A donor in a parabolic well and a perpendicular magnetic field

The confinement has ω_z = 0.5, and B = 0.2 lies along z. In effective atomic units and without spin, H = ½(p + A)² + 0.125z² − 1/r, with A = (−0.1y, 0.1x, 0). Enclose E, the lowest level with L_z = m = −3 and odd parity under z → −z, in the 3D continuum.

Bounds, including intermediate ones, are rounded outwards (lower ones down, upper ones up). Gaps and percentages come from the printed numbers.

In this sector H = H₀ − 1/r with H₀ = ½p² + 0.005ρ² + 0.125z² − 0.3, where ρ² = x² + y². Its transverse frequency is 0.1. Its spectrum in the sector starts at E₀ = 4·0.1 + 1.5·0.5 − 0.3 = 0.85.

Dropping the harmonic terms leaves the Coulomb level n = 5, so E ≥ −1/50 − 0.3. By the diamagnetic inequality in the half-space z > 0, 0.225(p + A)² − 1/r ≥ −0.125/0.45. The rest of H is at least 0.6112, so E ≥ 0.3334. The tangent 0.005ρ² ≥ 0.2828 − 4/ρ² turns |m| = 3 into 1 and n into 3, so dropping the well in z, E ≥ −0.0728. Giving 0.085p² to the attraction puts its level n = 5 at −0.02/0.17. Then H₀ − 0.085p² starts at 1.15·√0.83 − 0.3 ≥ 0.7476. Together, E ≥ 0.6299. From above, the trial function r⁴ e^(−λr) with nℓ = 5g has ⟨H⟩ = 0.5λ² − 0.2λ − 0.3 + 1.245/λ², and λ = 1.3 gives E ≤ 1.0217.

To prove E ≥ ε, show that H − ε has no negative eigenvalue. For a share t of the kinetic energy, write H − ε = [t(p² + λ²)/2 − 1/r] + W. The bracket is diagonal in the Sturmians, which are Coulomb functions with the common exponent λ and ⟨1/r⟩ = 1. Its entries are tλn − 1, with n = radial nodes + ℓ + 1, so only the first few are negative. If W ≥ 0, then W ≥ WP(PWP)⁻¹PW for any projector P (Aronszajn), and with P on a few Sturmians that leaves a finite matrix. For one function φ, with w = ⟨s, Wφ⟩ on each Sturmian s, the determinant changes sign, so that one negative eigenvalue is lifted, if ⟨φ, Wφ⟩ + Σw²/(tλn − 1) < 0. Sturmians left out of a table have w = 0.

Take t = 0.116, λ = 1.5 and ε = 0.65. Then H₀ − 0.058p² starts at 1.15·√0.884 − 0.3 ≥ 0.78124. That is at least ε + tλ²/2 = 0.7805, so W ≥ 0. For the single Sturmian φ with nℓ = 5g,
  Wφ = [6.63/r − 2.075 + 0.005ρ² + 0.125z²]φ.
The table has each operator's element between s and φ at λ = 1. By scaling, w is their sum with the weights −2.075/1.5 ≈ −1.3833, 0.005/1.5³ ≈ 0.0014815 and 0.125/1.5³ ≈ 0.037037, plus 6.63 for s = φ.
s (nℓ) | overlap | ρ² | z² | w | tλn − 1 | w²/(tλn − 1)
5g | 5 | 120 | 45 | 1.558 | −0.13 | −18.67
6g | −√10/2 | −36√10 | −27√10/2 | 0.4374 | 0.044 | 4.348
7g | 0 | 72√55/11 | 27√55/11 | 0.7461 | 0.218 | 2.554
7i | 0 | −42√110/11 | 42√110/11 | 1.424 | 0.218 | 9.302
8g | 0 | −12√55/11 | −9√55/22 | −0.1244 | 0.392 | 0.03948
8i | 0 | 6√385/11 | −6√385/11 | −0.3805 | 0.392 | 0.3693
The last column and ⟨φ, Wφ⟩ = 1.558 add up to −0.50 < 0. That lifts the bracket's only negative entry, so E ≥ 0.65.

Now P takes all Sturmians with n ≤ N. The upper bound is Rayleigh–Ritz's in the same shells, with its own λ, and both are checked in interval arithmetic.
N | functions | λ | t | lower | upper | gap/binding | seconds, given λ
5 | 1 | 1.4 | 0.126 | 0.651 | 1.03 | 2.2 | 0.01
6 | 2 | 1.2 | 0.147 | 0.656 | 0.99 | 1.9 | 0.01
7 | 4 | 1.5 | 0.108 | 0.664 | 0.80 | 0.78 | 0.01
9 | 9 | 1.5 | 0.105 | 0.6698 | 0.716 | 0.26 | 0.01
11 | 16 | 1.5 | 0.1032 | 0.6729 | 0.691 | 0.10 | 0.02
14 | 30 | 1.5 | 0.1022 | 0.67454 | 0.6786 | 0.023 | 0.02
18 | 56 | 2 | 0.06771 | 0.674964 | 0.67523 | 0.0015 | 0.03
24 | 110 | 2 | 0.0677 | 0.6749821 | 0.6749870 | 2.8e-5 | 0.07
32 | 210 | 2.5 | 0.04721 | 0.674984528 | 0.674984616 | 5.0e-7 | 0.2
The binding energy obeys 0.175015384 ≤ E₀ − E ≤ 0.175015472, and relative gaps use its lower end. The earlier lower bounds fall short of the best upper one by 569% (free atom), 195% (diamagnetic inequality), 427% (tangent), 26% (shared kinetic energy) and 14% (one-function projection).

Keeping only the lowest angular momenta, at N = 24 and the same λ, with t searched afresh:
max ℓ | its weight in ψ at N = 32 (uncertified) | lower | upper
4 | 0.5962 | 0.645 | 0.97
6 | 0.2808 | 0.664 | 0.775
8 | 0.0910 | 0.6716 | 0.711
10 | 0.0245 | 0.6740 | 0.687
12 | 0.0059 | 0.67478 | 0.6784

The best Ritz function's moments (uncertified), with the first trial's in brackets, are ⟨1/r⟩ ≈ 0.184 (0.260), ⟨ρ²⟩ ≈ 32.7 (14.2) and ⟨z²⟩ ≈ 2.96 (5.33).

Other levels, bounded the same way:
sector | level | lower | upper | level − E ≥ | ≤
m = 0, even in z | 1 | −0.40333 | −0.40332 | −1.07832 | −1.07830
m = 0, odd in z | 1 | 0.41856 | 0.41861 | −0.25643 | −0.25637
m = −1, even in z | 1 | 0.02531 | 0.02532 | −0.64968 | −0.64966

The sector's lowest level of H + gρ² is concave in g, and its slope is the mean ⟨ρ²⟩. So the chords between lower bounds at ±g and E ≤ 0.674984616 enclose that mean.
g | lower at g | lower at −g | mean ≥ | ≤
0.002 | 0.735591773 | 0.602546120 | 30.3 | 36.3
0.0001 | 0.678240895 | 0.671699915 | 32.56 | 32.85
0.00002 | 0.675638034 | 0.674329887 | 32.670 | 32.737
The magnetic moment is −dE/dB = 1.5 − 0.05⟨ρ²⟩, so it lies between −0.1369 and −0.1335.